Delsarte–Yudin bounds for 35 pure states on ℂP³ with the long-range repulsion −√r

N = 35 pure states of a system with 4 levels act as classical particles. Unit vectors x and y have the distance r = √(1 − |⟨x,y⟩|²). The energy E sums −√r over all 595 pairs, and E₀ is its minimum.

Bounds are rounded outwards (lower ones down, upper ones up). Gaps come from the printed bounds.

With t = |⟨x,y⟩|², a pair has f(t) = −(1 − t)^(1/4). The zonal polynomials of ℂP³ are P₁ = (4t − 1)/3, P₂ = (15t² − 10t + 1)/6, P₃ = (56t³ − 63t² + 18t − 1)/10, P₄ = (210t⁴ − 336t³ + 168t² − 28t + 1)/15, … By the addition theorem, each structure factor S_k = 1 + (2/35) Σ_pairs P_k(t) is a sum of squares. For h = Σ c_k P_k,
E = 612.5 c₀ − 17.5 h(1) + Σ_pairs (f − h) + 17.5 Σ_(k≥1) c_k S_k,
so E₀ ≥ 612.5 c₀ − 17.5 h(1) if h ≤ f and c₁, c₂, … ≥ 0.

Where should h touch f? The uniform moments are ⟨t^j⟩ = 1/4, 1/10, 1/20, … If S₁ to S_m vanished, a particle's 34 partners would have Σ t^j = 35⟨t^j⟩ − 1 = 31/4, 5/2, 3/4, … up to j = m. Rule m, the Gauss or Radau quadrature for these sums, puts w partners at each root t of a polynomial. As f's derivatives are nonnegative, its Hermite interpolant there is an h ≤ f. Each has c_k ≥ 0, and proves E₀ ≥ 17.5 Σ w f. The last column is the rule's own 1 + Σ w P_(m+1)(t), which no real configuration can make negative. All entries are calculated from the unrounded t and w.
m | polynomial | t (w) | f(t) | lower bound | S_(m+1)
1 | 136t − 31 | 0.228 (34) | −0.9374 | −557.74 | −1.8
2 | t(31t − 10) | 0 (9.98), 10/31 (24.03) | −1.000, −0.9072 | −555.9934 | 0.32
At m = 3, 57t² − 14t − 1 has a root outside (0, 1). Rule 2 has S₄ = 2.4, S₅ = 0.094, S₆ = 1.2, S₇ = 1.0, S₈ = 1.1, and nothing negative up to k = 14, so by duality those degrees add nothing.

For an explicit h of degree 2, round the nodes to 0, 0.3, 0.3 (doubled where h is tangent). Calculated unrounded and shown to 7 decimals, f's divided differences are
order 0: −1, −0.9146912, −0.9146912
order 1: 0.2843626, 0.3266754
order 2: 0.1410428
h = −1 + 0.2843626t + 0.1410428t(t − 0.3)
= −1 + 0.2420498t + 0.1410428t²
= −0.9253833 + 0.2520587 P₁ + 0.0564171 P₂.
Here f − h = t(t − 0.3)² f⁽³⁾(ξ)/6 ≥ 0, h(1) = −0.6169075 and E₀ ≥ −556.002.

The best of 1000 numerical descents has, numerically, 13 kinds of site, with t from 0 to 0.437. Its verified energy gives −555.9934 ≤ E₀ ≤ −555.9215. Random positions average −549.231, so the correlation energy (the amount that the upper bound saves) is 6.691. Relative to the correlation energy, the gap is 27% at degree 1 and 1.1% at 2.

Of the remaining gap of 0.0719, Σ (f − h) supplies 57.4% (all shares are uncertified, and from unrounded values). Here the trial's pairs are assigned to the relaxed optimum's nearest shell in t:
r | partners, relaxed | partners, trial | share of gap
0.823 | 24.0 | 23.6 | 36.5%
1.000 | 9.98 | 10.4 | 20.9%
The S_k supply 42.6%. Forbidding P_k at degree 2 adds the last column to the relative gap. A 0 means zero within the solvers' tolerance.
k | c_k | relaxed S_k | trial S_k | share of gap | loss
1 | 0.253 | 0 | 0.00010 | 0.6% | 583%
2 | 0.0585 | 0 | 0.029 | 42.0% | 26%

No slack term can exceed the gap, so a ground state has every r ≥ 0.37 (by interval bounds on the last f − h; the trial's least is 0.750) and S₁ ≤ 0.0719/(17.5c₁) ≤ 0.017.